Confinement by zero-point motion across flat valleys

A particle in four dimensions has H = −∇² + V with V = 18x²z² + 18x²u² + 8y²z² + 18y²u² (ħ²/2m = 1). E₀ is its lowest energy. V vanishes along every axis. Show that the spectrum is discrete all the same, and enclose E₀.

Bounds are rounded outwards (lower ones down, upper ones up), and the constant 1.018 is rounded down. Percentage gaps come from the rounded numbers as printed.

Split each term 2kx²y² of V into equal halves. One borrows a share s of y's kinetic energy, with −s∂²/∂y² + kx²y² ≥ √(sk)|x|, and the other borrows likewise from x. What is left separates, and −μ∂²/∂x² + g|x| ≥ 1.018(μg²)^(1/3) by the first zero of Ai′. That operator has a discrete spectrum, so H has too.

Let x lend 1/4, y lend 1/4, z lend 1/4 and u lend 1/4 to each term that contains it. Then
  x: μ = 1 − 2(1/4) = 1/2, g = √((1/4)·9) + √((1/4)·9) = 3/2 + 3/2 = 3, μg² = 9/2
  y: μ = 1 − 2(1/4) = 1/2, g = √((1/4)·4) + √((1/4)·9) = 1 + 3/2 = 5/2, μg² = 25/8
  z: μ = 1 − 2(1/4) = 1/2, g = √((1/4)·9) + √((1/4)·4) = 3/2 + 1 = 5/2, μg² = 25/8
  u: μ = 1 − 2(1/4) = 1/2, g = √((1/4)·9) + √((1/4)·9) = 3/2 + 3/2 = 3, μg² = 9/2
so E₀ ≥ 1.018[(9/2)^(1/3) + (25/8)^(1/3) + (25/8)^(1/3) + (9/2)^(1/3)] > 6.33.

Upper bound. Let ψ² be Gaussian with variances (α, β, δ, ε) and mean 0, so that its kinetic energy is 1/(4α) + 1/(4β) + 1/(4δ) + 1/(4ε). Here ⟨V⟩ = 18αδ + 18αε + 8βδ + 18βε. With α = 1/6, β = 1/3, δ = 1/6 and ε = 1/6, E₀ ≤ (3/2 + 3/4 + 3/2 + 3/2) + (1/2 + 1/2 + 4/9 + 1) = 277/36 < 7.70.

So 6.33 ≤ E₀ ≤ 7.70, a gap of 18% of the upper bound.